# What squares of pair operators can't prove: 6 electrons in 5 orbitals of ketene with its C1–C2 bond stretched to 1.50 Å

Ketene (C₂H₂O, SMILES C=C=O, with its heavy atoms numbered from the left), with its C1–C2 bond stretched from 1.29 to 1.50 Å. It lies in the yz plane. Bond lengths in Å: C2–O 1.16. We keep 6 electrons in 5 localized RHF/cc-pVDZ orbitals, and freeze the other 16. Filled in the mean field: 1 = πx(C2–O), 2 = πy(C2–O), 3 = σ(C1–C2). Empty: 4 = πy*(C2–O), 5 = πx*(C1–C2–O).

H = Σ h_pq E_pq + ½ Σ (pq|rs) (E_pq E_rs − δ_qr E_ps), where E_pq = a†_p↑ a_q↑ + a†_p↓ a_q↓. It is defined by these rounded integrals, in units of 10 millihartree, with h_pq = h_qp and (pq|rs) = (qp|rs) = (rs|pq). Any others are zero.
h11 = −310, h22 = −309, h33 = −286, h44 = −258, h55 = −229, h15 = −16, h24 = 16
(11|11) = 69, (11|22) = 60, (11|33) = 32, (11|44) = 49, (11|55) = 43, (22|22) = 63, (22|33) = 34, (22|44) = 53, (22|55) = 41, (33|33) = 70, (33|44) = 48, (33|55) = 48, (44|44) = 57, (44|55) = 47, (55|55) = 49
(12|12) = 3, (14|14) = 1, (15|15) = 9, (23|23) = 1, (24|24) = 15, (25|25) = 1, (34|34) = 5, (35|35) = 3, (45|45) = 2
(11|15) = 13, (11|24) = −12, (22|15) = 9, (22|24) = −11, (33|15) = −7, (33|24) = 10, (44|15) = 1, (44|24) = 2, (55|15) = −3, (55|24) = 3
(12|14) = −1, (12|25) = 1, (12|45) = −1, (13|35) = −1, (14|25) = −1, (15|24) = −9, (23|34) = 2

Proved bounds are rounded outwards, and gaps and percentages come from the printed numbers. Means, estimates and other approximate numbers below are rounded one at a time, so a list of them can miss its exact total in the last digit, and one that shows as zero may just be small.

A lower bound L on the lowest energy E of 6 electrons is proved by writing H − L as a sum of squares |A|² = A†A, plus terms that vanish for 6 electrons. Suppose that each A is a linear combination of annihilators and products of two annihilators, or is the adjoint of one. These are the D and Q conditions on the two-electron density matrix. How high can L be? It can't exceed the mean of H under any linear rule for taking means that gives 1 the mean 1, those vanishing terms the mean 0, and each such square a nonnegative mean, even if no state has those means. The aim is to build such a rule by hand, with as low an energy as possible, and then to find a square of another type that rules it out.

## How pairs couple

The mean-field determinant Φ = |22200⟩ has the energy −2·310 − 2·309 − 2·286 + 69 + 63 + 70 + 4·60 + 4·32 + 4·34 − 2·3 − 2·1 = −1112. Let P_pp = a_p↓ a_p↑ and P_pq = a_q↓ a_p↑ + a_p↓ a_q↑ remove singlet pairs, and let R_pq = (√2 a_q↑ a_p↑, a_q↓ a_p↑ + a_q↑ a_p↓, √2 a_q↓ a_p↓) remove a triplet pair. Write P12 for P_pq with p = 1 and q = 2, and so on. Each of these operators with p ≠ q is √2 times a normalized one.

H moves a normalized pair from the filled orbitals i, j to the empty orbitals a, b with the amplitude (ia|jb) + (ib|ja) for a singlet and (ia|jb) − (ib|ja) for a triplet, except that each doubly occupied orbital brings a factor 1/√2. Where that factor occurs once, we use 0.7, which keeps the numbers rational and just shrinks that excitation by 1%.

| singlet from | to 44 | to 45 | to 55 |
| --- | --- | --- | --- |
| 11 | 1 | 0 | 9 |
| 12 | 0 | −10 | 0 |
| 13 | 0 | 0 | 0 |
| 22 | 15 | 0 | 1 |
| 23 | 0 | 0 | 0 |
| 33 | 5 | 0 | 3 |

| triplet from | to 45 |
| --- | --- |
| 12 | 8 |
| 13 | 0 |
| 23 | 0 |

## A density matrix that no state has

In a real state, each excitation with the amplitude t has to be paid for with a probability t² of being excited. But pair operators can't tell whether several excitations share the same probability. Choose some filled orbitals and as many empty ones, and let Ω be Φ with all the electrons of the first moved into the second. Match the pairs in the first set one-to-one with those in the second, singlets with singlets and triplets with triplets, and let χ be the sum of those pair excitations of Φ, each with the sign that lowers the energy. Then take means with
ρ = (|Φ⟩⟨Φ| + t |χ⟩⟨Φ| + t |Φ⟩⟨χ| + t² |Ω⟩⟨Ω|)/(1 + t²).
With two or more orbitals in each set, this isn't a positive operator. But if A removes two electrons, with the vectors of coefficients x on the chosen filled pairs and y on the chosen empty ones, then |AΦ| ≥ |x|, |AΩ| ≥ |y| and |⟨Aχ|AΦ⟩| ≤ |x||y|. So the mean of |A|² is at least (|x| − t|y|)²/(1 + t²) ≥ 0. The same holds if A adds two, with x and y exchanged, and operators that add or remove one electron don't see χ at all. With v = −⟨χ|H|Φ⟩, which is the sum of the sizes of the matched amplitudes with each triplet counted three times, and Δ for the energy of Ω above Φ, the mean of H lies (2tv − t²Δ)/(1 + t²) below that in Φ. The best t makes this √(Δ²/4 + v²) − Δ/2. Of the choices that empty just one orbital, the table has only the main ones.

| emptied | filled | v for the best matching | Δ | lowering |
| --- | --- | --- | --- | --- |
| 2 | 4 | 15 | 104 | 2.12 |
| 12 | 45 | 9 + 10 + 15 + 3·8 = 58 | 294 | 11.03 |
| 13 | 45 | 9 + 5 = 14 | 217 | 0.90 |
| 23 | 45 | 15 + 3 = 18 | 225 | 1.43 |

The best choice has Ω = |00222⟩ and
χ = (−P55†P11 + 0.5 P45†P12 − P44†P22 − 0.5 R45†·R12) Φ.
The best t is the unrounded lowering divided by v, so take t = 0.19. The mean of H is then −1112 − 11.4266/1.0361 ≤ −1123.02, and no proof from these squares can give a higher L.

For comparison, diagonalizing gives E ≈ −1117.01, and solving the semidefinite program shows that the best such proof gives L ≈ −1127.05 (both computed, not proved). So the true correlation energy is about 5.01, these squares allow 15.05, and ρ accounts for 60% of the difference.

## Looking for a square that it makes negative

The flaw in ρ is that one rare event, Ω, supports many excitations at once. An operator that undoes one electron's excitation can see that, because it meets every pair excitation that this electron is part of. So try squares of A + Σ c B, where A is E_ia, or the spin vector S_ia = ½ a_i† σ a_a with σ the Pauli matrices, and each B is an excitation E_bj or S_bj. Here i and j are among the orbitals that Ω empties, and a and b among those that it fills. Leaving out the factor 1/(1 + t²), the mean of |E_ia|² is 2t², from Ω, that of |E_bj|² is 2, from Φ, and that of E_ia†E_bj is t m, where m = ⟨χ|E_ai E_bj|Φ⟩. Different B have no cross terms. The best coefficients are therefore c = −t m/2, and leave (2 − Σ m²/2) t². For spin vectors, with m = ⟨χ|S_ai·S_bj|Φ⟩, each 2 becomes 1.5.

| A | m | lowest mean, divided by t² |
| --- | --- | --- |
| E15 | −2 with E51, 4 with E42 | −8.00 |
| E24 | 4 with E51, −2 with E42 | −8.00 |

The lowest mean is exactly zero for the other choices of A, which are E14, E25, S14, S15, S24 and S25.

So ρ fails the G condition. Take the square |E15 + 0.19 E51 − 0.38 E42|². Its values in Φ, between Φ and χ, and in Ω are 0.361, −1.9 and 2, so its mean is
(0.361 − 3.8 t + 2 t²)/(1 + t²) ≈ −0.28.
A square can't have a negative mean in any state, so no state, pure or mixed, has the one- and two-electron density matrices of ρ.

## What such squares add to the proof

A square can raise L only if it is negative under every rule that reaches L, and it stays useful in a tight proof only if it is nearly zero in the true ground state. These can pull apart, so beside each of the most negative ones, up to five in all, try the same operators with the coefficients that make it smallest in the ground state. The last column is the rise in the best L when that one square is allowed too (computed, not proved).

| operator to square | mean with ρ | mean in the ground state | rise in L |
| --- | --- | --- | --- |
| E15 + 0.19 E51 − 0.38 E42 | −0.279 | 0.183 | 1.57 |
| E15 + 0.06 E51 − 0.12 E42 | −0.116 | 0.014 | 0.03 |
| E24 − 0.38 E51 + 0.19 E42 | −0.279 | 0.159 | 3.53 |
| E24 − 0.12 E51 + 0.12 E42 | −0.139 | 0.008 | 2.45 |

## Result

It is proved that squares of pair operators alone can't give a bound above −1123.02 for this Hamiltonian, which is about 60 millihartree below the computed E. With all the squares in the last table they would give about −1123.13, and with every square of a one-electron operator (the full G condition) about −1117.17.

# The same method for one C–H σ bond and one C–N σ bond of the molecule C1=NN=NC1 with its C5–H8 bond stretched to 1.25 Å

The molecule C₂H₃N₃ (SMILES C1=NN=NC1, with its heavy atoms numbered from the left), with its C5–H8 bond stretched from 1.09 to 1.25 Å. Bond lengths in Å: N4–C5 1.44. We keep 4 electrons in 4 localized RHF/6-31G orbitals, and freeze the other 32. Filled in the mean field: 1 = σ(N4–C5), 2 = σ(C5–H8). Empty: 3 = σ*(C5–H8), 4 = σ*(N4–C5).

H = Σ h_pq E_pq + ½ Σ (pq|rs) (E_pq E_rs − δ_qr E_ps), where E_pq = a†_p↑ a_q↑ + a†_p↓ a_q↓. It is defined by these rounded integrals, in units of 5 millihartree, with h_pq = h_qp and (pq|rs) = (qp|rs) = (rs|pq). Any others are zero.
h11 = −488, h22 = −411, h33 = −276, h44 = −282, h12 = −23, h13 = −7, h14 = 18, h23 = −37, h24 = 12, h34 = 7
(11|11) = 150, (11|22) = 78, (11|33) = 78, (11|44) = 134, (22|22) = 123, (22|33) = 118, (22|44) = 82, (33|33) = 123, (33|44) = 83, (44|44) = 130
(12|12) = 3, (13|13) = 3, (14|14) = 34, (23|23) = 31, (24|24) = 4, (34|34) = 4
(11|12) = 2, (11|14) = 11, (11|23) = 20, (11|24) = −6, (11|34) = −3, (22|12) = 4, (22|13) = 4, (22|14) = −16, (22|23) = 1, (22|24) = −2, (22|34) = −2, (33|12) = 3, (33|13) = 4, (33|14) = −17, (33|23) = −4, (33|24) = −1, (33|34) = −1, (44|12) = 2, (44|14) = 6, (44|23) = 22, (44|24) = −4, (44|34) = −1
(12|13) = 3, (12|14) = −2, (12|23) = 1, (12|24) = −3, (12|34) = −3, (13|14) = −1, (13|23) = −1, (13|24) = −3, (13|34) = −3, (14|23) = −8, (14|24) = −1, (14|34) = −1, (23|24) = −1, (23|34) = 1, (24|34) = 4

A lower bound L on the lowest energy E of 4 electrons is proved by writing H − L as a sum of squares |A|² = A†A, plus terms that vanish for 4 electrons. Suppose that each A is a linear combination of annihilators and products of two annihilators, or is the adjoint of one.

## How pairs couple

The mean-field determinant Φ = |2200⟩ has the energy −2·488 − 2·411 + 150 + 123 + 4·78 − 2·3 = −1219.

| singlet from | to 33 | to 34 | to 44 |
| --- | --- | --- | --- |
| 11 | 3 | −1.4 | 34 |
| 12 | −1.4 | −11 | −1.4 |
| 22 | 31 | −1.4 | 4 |

| triplet from | to 34 |
| --- | --- |
| 12 | 5 |

## A density matrix that no state has

Of the choices that empty just one orbital, the table has only the main ones.

| emptied | filled | v for the best matching | Δ | lowering |
| --- | --- | --- | --- | --- |
| 1 | 4 | 34 | 406 | 2.83 |
| 2 | 3 | 31 | 270 | 3.51 |
| 12 | 34 | 34 + 11 + 31 + 3·5 = 91 | 680 | 11.97 |

The best choice has Ω = |0022⟩ and
χ = (−P44†P11 + 0.5 P34†P12 − P33†P22 − 0.5 R34†·R12) Φ.
The best t is the unrounded lowering divided by v, so take t = 0.13. The mean of H is then −1219 − 12.168/1.0169 ≤ −1230.96, and no proof from these squares can give a higher L.

For comparison, diagonalizing gives E ≈ −1225.89, and solving the semidefinite program shows that the best such proof gives L ≈ −1232.96 (both computed, not proved). So the true correlation energy is about 6.89, these squares allow 13.96, and ρ accounts for 72% of the difference.

## Looking for a square that it makes negative

| A | m | lowest mean, divided by t² |
| --- | --- | --- |
| E14 | −2 with E41, 4 with E32 | −8.00 |
| E23 | 4 with E41, −2 with E32 | −8.00 |

The lowest mean is exactly zero for the other choices of A, which are E13, E24, S13, S14, S23 and S24.

So ρ fails the G condition. Take the square |E14 + 0.13 E41 − 0.26 E32|². Its values in Φ, between Φ and χ, and in Ω are 0.169, −1.3 and 2, so its mean is
(0.169 − 2.6 t + 2 t²)/(1 + t²) ≈ −0.13.
A square can't have a negative mean in any state, so no state, pure or mixed, has the one- and two-electron density matrices of ρ.

## What such squares add to the proof

The last column is the rise in the best L when that one square is allowed too (computed, not proved).

| operator to square | mean with ρ | mean in the ground state | rise in L |
| --- | --- | --- | --- |
| E14 + 0.13 E41 − 0.26 E32 | −0.133 | 0.113 | 0.26 |
| E14 + 0.08 E41 − 0.03 E32 | −0.024 | 0.000 | 2.52 |
| E23 − 0.26 E41 + 0.13 E32 | −0.133 | 0.110 | 0.25 |
| E23 − 0.03 E41 + 0.11 E32 | −0.028 | 0.001 | 2.47 |

## Result

It is proved that squares of pair operators alone can't give a bound above −1230.96 for this Hamiltonian, which is about 25 millihartree below the computed E. With all the squares in the last table they would give about −1228.60, and with every square of a one-electron operator (the full G condition) about −1226.11.

# The same method for one C–H σ bond and one C–N σ bond of the molecule C1=NN=NC1 with its C5–H8 bond stretched to 1.65 Å

The molecule C₂H₃N₃ (SMILES C1=NN=NC1, with its heavy atoms numbered from the left), with its C5–H8 bond stretched from 1.09 to 1.65 Å. Bond lengths in Å: N4–C5 1.44. We keep 4 electrons in 4 localized RHF/6-31G orbitals, and freeze the other 32. Filled in the mean field: 1 = σ(N4–C5), 2 = σ(C5–H8). Empty: 3 = σ*(C5–H8), 4 = σ*(N4–C5).

H = Σ h_pq E_pq + ½ Σ (pq|rs) (E_pq E_rs − δ_qr E_ps), where E_pq = a†_p↑ a_q↑ + a†_p↓ a_q↓. It is defined by these rounded integrals, in units of 5 millihartree, with h_pq = h_qp and (pq|rs) = (qp|rs) = (rs|pq). Any others are zero.
h11 = −477, h22 = −352, h33 = −281, h44 = −269, h12 = −17, h13 = −5, h14 = 14, h23 = −42, h24 = 10, h34 = 8
(11|11) = 150, (11|22) = 72, (11|33) = 73, (11|44) = 134, (22|22) = 102, (22|33) = 103, (22|44) = 74, (33|33) = 111, (33|44) = 77, (44|44) = 130
(12|12) = 3, (13|13) = 3, (14|14) = 34, (23|23) = 32, (24|24) = 3, (34|34) = 4
(11|12) = 2, (11|13) = −2, (11|14) = 11, (11|23) = 22, (11|24) = −5, (11|34) = −3, (22|12) = 3, (22|13) = 4, (22|14) = −13, (22|23) = 1, (22|24) = −1, (22|34) = −1, (33|12) = 3, (33|13) = 4, (33|14) = −15, (33|23) = −3, (33|24) = −1, (33|34) = −1, (44|12) = 1, (44|13) = −1, (44|14) = 6, (44|23) = 24, (44|24) = −4, (44|34) = −2
(12|13) = 3, (12|14) = −2, (12|23) = 2, (12|24) = −2, (12|34) = −3, (13|14) = −2, (13|24) = −2, (13|34) = −3, (14|23) = −8, (14|24) = −1, (14|34) = −2, (23|24) = −1, (23|34) = 1, (24|34) = 3

A lower bound L on the lowest energy E of 4 electrons is proved by writing H − L as a sum of squares |A|² = A†A, plus terms that vanish for 4 electrons. Suppose that each A is a linear combination of annihilators and products of two annihilators, or is the adjoint of one.

## How pairs couple

The mean-field determinant Φ = |2200⟩ has the energy −2·477 − 2·352 + 150 + 102 + 4·72 − 2·3 = −1124.

| singlet from | to 33 | to 34 | to 44 |
| --- | --- | --- | --- |
| 11 | 3 | −2.8 | 34 |
| 12 | 0 | −10 | −1.4 |
| 22 | 32 | −1.4 | 3 |

| triplet from | to 34 |
| --- | --- |
| 12 | 6 |

## A density matrix that no state has

Of the choices that empty just one orbital, the table has only the main ones.

| emptied | filled | v for the best matching | Δ | lowering |
| --- | --- | --- | --- | --- |
| 1 | 4 | 34 | 404 | 2.84 |
| 2 | 3 | 32 | 155 | 6.35 |
| 12 | 34 | 34 + 10 + 32 + 3·6 = 94 | 565 | 15.23 |

The best choice has Ω = |0022⟩ and
χ = (−P44†P11 + 0.5 P34†P12 − P33†P22 − 0.5 R34†·R12) Φ.
The best t is the unrounded lowering divided by v, so take t = 0.16. The mean of H is then −1124 − 15.616/1.0256 ≤ −1139.22, and no proof from these squares can give a higher L.

For comparison, diagonalizing gives E ≈ −1133.74, and solving the semidefinite program shows that the best such proof gives L ≈ −1140.78 (both computed, not proved). So the true correlation energy is about 9.74, these squares allow 16.78, and ρ accounts for 78% of the difference.

## Looking for a square that it makes negative

| A | m | lowest mean, divided by t² |
| --- | --- | --- |
| E14 | −2 with E41, 4 with E32 | −8.00 |
| E23 | 4 with E41, −2 with E32 | −8.00 |

The lowest mean is exactly zero for the other choices of A, which are E13, E24, S13, S14, S23 and S24.

So ρ fails the G condition. Take the square |E14 + 0.16 E41 − 0.32 E32|². Its values in Φ, between Φ and χ, and in Ω are 0.256, −1.6 and 2, so its mean is
(0.256 − 3.2 t + 2 t²)/(1 + t²) ≈ −0.20.
A square can't have a negative mean in any state, so no state, pure or mixed, has the one- and two-electron density matrices of ρ.

## What such squares add to the proof

The last column is the rise in the best L when that one square is allowed too (computed, not proved).

| operator to square | mean with ρ | mean in the ground state | rise in L |
| --- | --- | --- | --- |
| E14 + 0.16 E41 − 0.32 E32 | −0.200 | 0.175 | 0.48 |
| E14 + 0.08 E41 − 0.03 E32 | −0.023 | 0.000 | 2.24 |
| E23 − 0.32 E41 + 0.16 E32 | −0.200 | 0.172 | 0.46 |
| E23 − 0.03 E41 + 0.2 E32 | −0.033 | 0.001 | 2.36 |

## Result

It is proved that squares of pair operators alone can't give a bound above −1139.22 for this Hamiltonian, which is about 27 millihartree below the computed E. With all the squares in the last table they would give about −1136.65, and with every square of a one-electron operator (the full G condition) about −1133.95.

# The same method for one C–H σ bond and one C–N σ bond of the molecule C1=NN=NC1 with its C5–H8 bond stretched to 2.35 Å

The molecule C₂H₃N₃ (SMILES C1=NN=NC1, with its heavy atoms numbered from the left), with its C5–H8 bond stretched from 1.09 to 2.35 Å. Bond lengths in Å: N4–C5 1.44. We keep 4 electrons in 4 localized RHF/6-31G orbitals, and freeze the other 32. Filled in the mean field: 1 = σ(N4–C5), 2 = σ(C5–H8). Empty: 3 = σ*(C5–H8), 4 = σ*(N4–C5).

H = Σ h_pq E_pq + ½ Σ (pq|rs) (E_pq E_rs − δ_qr E_ps), where E_pq = a†_p↑ a_q↑ + a†_p↓ a_q↓. It is defined by these rounded integrals, in units of 5 millihartree, with h_pq = h_qp and (pq|rs) = (qp|rs) = (rs|pq). Any others are zero.
h11 = −464, h22 = −293, h33 = −269, h44 = −254, h12 = −10, h13 = −1, h14 = 9, h23 = −48, h24 = 8, h34 = 7
(11|11) = 150, (11|22) = 65, (11|33) = 68, (11|44) = 134, (22|22) = 81, (22|33) = 86, (22|44) = 66, (33|33) = 96, (33|44) = 70, (44|44) = 130
(12|12) = 3, (13|13) = 3, (14|14) = 34, (23|23) = 33, (24|24) = 3, (34|34) = 4
(11|12) = 1, (11|13) = −3, (11|14) = 10, (11|23) = 25, (11|24) = −5, (11|34) = −3, (22|12) = 3, (22|13) = 3, (22|14) = −10, (22|23) = 1, (22|24) = −1, (22|34) = −1, (33|12) = 2, (33|13) = 3, (33|14) = −13, (33|23) = −2, (33|24) = −1, (44|13) = −2, (44|14) = 6, (44|23) = 26, (44|24) = −3, (44|34) = −2
(12|13) = 3, (12|14) = −2, (12|23) = 2, (12|24) = −2, (12|34) = −3, (13|14) = −2, (13|24) = −2, (13|34) = −3, (14|23) = −8, (14|24) = −1, (14|34) = −2, (23|24) = −1, (24|34) = 3

A lower bound L on the lowest energy E of 4 electrons is proved by writing H − L as a sum of squares |A|² = A†A, plus terms that vanish for 4 electrons. Suppose that each A is a linear combination of annihilators and products of two annihilators, or is the adjoint of one.

## How pairs couple

The mean-field determinant Φ = |2200⟩ has the energy −2·464 − 2·293 + 150 + 81 + 4·65 − 2·3 = −1029.

| singlet from | to 33 | to 34 | to 44 |
| --- | --- | --- | --- |
| 11 | 3 | −2.8 | 34 |
| 12 | 0 | −10 | −1.4 |
| 22 | 33 | −1.4 | 3 |

| triplet from | to 34 |
| --- | --- |
| 12 | 6 |

## A density matrix that no state has

Of the choices that empty just one orbital, the table has only the main ones.

| emptied | filled | v for the best matching | Δ | lowering |
| --- | --- | --- | --- | --- |
| 2 | 3 | 33 | 75 | 12.45 |
| 12 | 34 | 34 + 10 + 33 + 3·6 = 95 | 481 | 18.08 |

The best choice has Ω = |0022⟩ and
χ = (−P44†P11 + 0.5 P34†P12 − P33†P22 − 0.5 R34†·R12) Φ.
The best t is the unrounded lowering divided by v, so take t = 0.19. The mean of H is then −1029 − 18.7359/1.0361 ≤ −1047.08, and no proof from these squares can give a higher L.

For comparison, diagonalizing gives E ≈ −1044.83, and solving the semidefinite program shows that the best such proof gives L ≈ −1051.18 (both computed, not proved). So the true correlation energy is about 15.83, these squares allow 22.18, and ρ accounts for 35% of the difference.

## Looking for a square that it makes negative

| A | m | lowest mean, divided by t² |
| --- | --- | --- |
| E14 | −2 with E41, 4 with E32 | −8.00 |
| E23 | 4 with E41, −2 with E32 | −8.00 |

The lowest mean is exactly zero for the other choices of A, which are E13, E24, S13, S14, S23 and S24.

So ρ fails the G condition. Take the square |E14 + 0.19 E41 − 0.38 E32|². Its values in Φ, between Φ and χ, and in Ω are 0.361, −1.9 and 2, so its mean is
(0.361 − 3.8 t + 2 t²)/(1 + t²) ≈ −0.28.
A square can't have a negative mean in any state, so no state, pure or mixed, has the one- and two-electron density matrices of ρ.

## What such squares add to the proof

The last column is the rise in the best L when that one square is allowed too (computed, not proved).

| operator to square | mean with ρ | mean in the ground state | rise in L |
| --- | --- | --- | --- |
| E14 + 0.19 E41 − 0.38 E32 | −0.279 | 0.243 | 0.36 |
| E14 + 0.08 E41 − 0.03 E32 | −0.019 | 0.000 | 1.50 |
| E23 − 0.38 E41 + 0.19 E32 | −0.279 | 0.316 | 0.00 |
| E23 − 0.02 E41 + 0.38 E32 | 0.041 | 0.002 | 0.69 |

## Result

It is proved that squares of pair operators alone can't give a bound above −1047.08 for this Hamiltonian, which is about 11 millihartree below the computed E. With all the squares in the last table they would give about −1049.15, and with every square of a one-electron operator (the full G condition) about −1045.11.

# The same method for one N=N bond and one lone pair of isodiazene with its N1–N2 bond stretched to 1.35 Å

Isodiazene (H₂N₂, SMILES [NH2+]=[N-], with its heavy atoms numbered from the left), with its N1–N2 bond stretched from 1.19 to 1.35 Å. It lies in the yz plane. We keep 6 electrons in 5 localized RHF/6-31G* orbitals, and freeze the other 10. Filled in the mean field: 1 = σ(N1–N2), 2 = πx(N1–N2), 3 = py(N2). Empty: 4 = πx*(N1–N2), 5 = σ*(N1–N2).

H = Σ h_pq E_pq + ½ Σ (pq|rs) (E_pq E_rs − δ_qr E_ps), where E_pq = a†_p↑ a_q↑ + a†_p↓ a_q↓. It is defined by these rounded integrals, in units of 5 millihartree, with h_pq = h_qp and (pq|rs) = (qp|rs) = (rs|pq). Any others are zero.
h11 = −783, h22 = −581, h33 = −574, h44 = −567, h55 = −559, h15 = 13, h24 = 19
(11|11) = 162, (11|22) = 114, (11|33) = 108, (11|44) = 111, (11|55) = 146, (22|22) = 112, (22|33) = 78, (22|44) = 92, (22|55) = 107, (33|33) = 132, (33|44) = 115, (33|55) = 114, (44|44) = 126, (44|55) = 119, (55|55) = 146
(12|12) = 12, (13|13) = 7, (14|14) = 5, (15|15) = 37, (23|23) = 2, (24|24) = 23, (25|25) = 6, (34|34) = 6, (35|35) = 6, (45|45) = 8
(11|15) = 5, (11|24) = 2, (22|15) = 16, (22|24) = 17, (33|15) = −25, (33|24) = −21, (44|15) = −17, (44|24) = −17, (55|15) = −5, (55|24) = −3
(12|14) = −1, (12|25) = 4, (12|45) = 7, (13|35) = −6, (14|25) = 4, (14|45) = −3, (15|24) = 23, (23|34) = −3

A lower bound L on the lowest energy E of 6 electrons is proved by writing H − L as a sum of squares |A|² = A†A, plus terms that vanish for 6 electrons. Suppose that each A is a linear combination of annihilators and products of two annihilators, or is the adjoint of one.

## How pairs couple

The mean-field determinant Φ = |22200⟩ has the energy −2·783 − 2·581 − 2·574 + 162 + 112 + 132 + 4·114 + 4·108 + 4·78 − 2·12 − 2·7 − 2·2 = −2312.

| singlet from | to 44 | to 45 | to 55 |
| --- | --- | --- | --- |
| 11 | 5 | 0 | 37 |
| 12 | 0 | 27 | 0 |
| 13 | 0 | 0 | 0 |
| 22 | 23 | 0 | 6 |
| 23 | 0 | 0 | 0 |
| 33 | 6 | 0 | 6 |

| triplet from | to 45 |
| --- | --- |
| 12 | −19 |
| 13 | 0 |
| 23 | 0 |

## A density matrix that no state has

Of the choices that empty just one orbital, the table has only the main ones.

| emptied | filled | v for the best matching | Δ | lowering |
| --- | --- | --- | --- | --- |
| 1 | 5 | 37 | 442 | 3.08 |
| 2 | 4 | 23 | 184 | 2.83 |
| 3 | 4 | 6 | 38 | 0.92 |
| 12 | 45 | 37 + 27 + 23 + 3·19 = 144 | 668 | 29.72 |
| 13 | 45 | 37 + 6 = 43 | 480 | 3.82 |
| 23 | 45 | 23 + 6 = 29 | 332 | 2.51 |

The best choice has Ω = |00222⟩ and
χ = (−P55†P11 − 0.5 P45†P12 − P44†P22 + 0.5 R45†·R12) Φ.
The best t is the unrounded lowering divided by v, so take t = 0.21. The mean of H is then −2312 − 31.0212/1.0441 ≤ −2341.71, and no proof from these squares can give a higher L.

For comparison, diagonalizing gives E ≈ −2324.07, and solving the semidefinite program shows that the best such proof gives L ≈ −2349.57 (both computed, not proved). So the true correlation energy is about 12.07, these squares allow 37.57, and ρ accounts for 69% of the difference.

## Looking for a square that it makes negative

| A | m | lowest mean, divided by t² |
| --- | --- | --- |
| E15 | −2 with E51, −4 with E42 | −8.00 |
| E24 | −4 with E51, −2 with E42 | −8.00 |

The lowest mean is exactly zero for the other choices of A, which are E14, E25, S14, S15, S24 and S25.

So ρ fails the G condition. Take the square |E15 + 0.21 E51 + 0.42 E42|². Its values in Φ, between Φ and χ, and in Ω are 0.441, −2.1 and 2, so its mean is
(0.441 − 4.2 t + 2 t²)/(1 + t²) ≈ −0.34.
A square can't have a negative mean in any state, so no state, pure or mixed, has the one- and two-electron density matrices of ρ.

## What such squares add to the proof

The last column is the rise in the best L when that one square is allowed too (computed, not proved).

| operator to square | mean with ρ | mean in the ground state | rise in L |
| --- | --- | --- | --- |
| E15 + 0.21 E51 + 0.42 E42 | −0.338 | 0.237 | 8.09 |
| E15 + 0.07 E51 + 0.11 E42 | −0.116 | 0.003 | 8.16 |
| E24 + 0.42 E51 + 0.21 E42 | −0.338 | 0.249 | 2.78 |
| E24 + 0.1 E51 + 0.13 E42 | −0.129 | 0.034 | 0.01 |

## Result

It is proved that squares of pair operators alone can't give a bound above −2341.71 for this Hamiltonian, which is about 88 millihartree below the computed E. With all the squares in the last table they would give about −2339.08, and with every square of a one-electron operator (the full G condition) about −2324.68.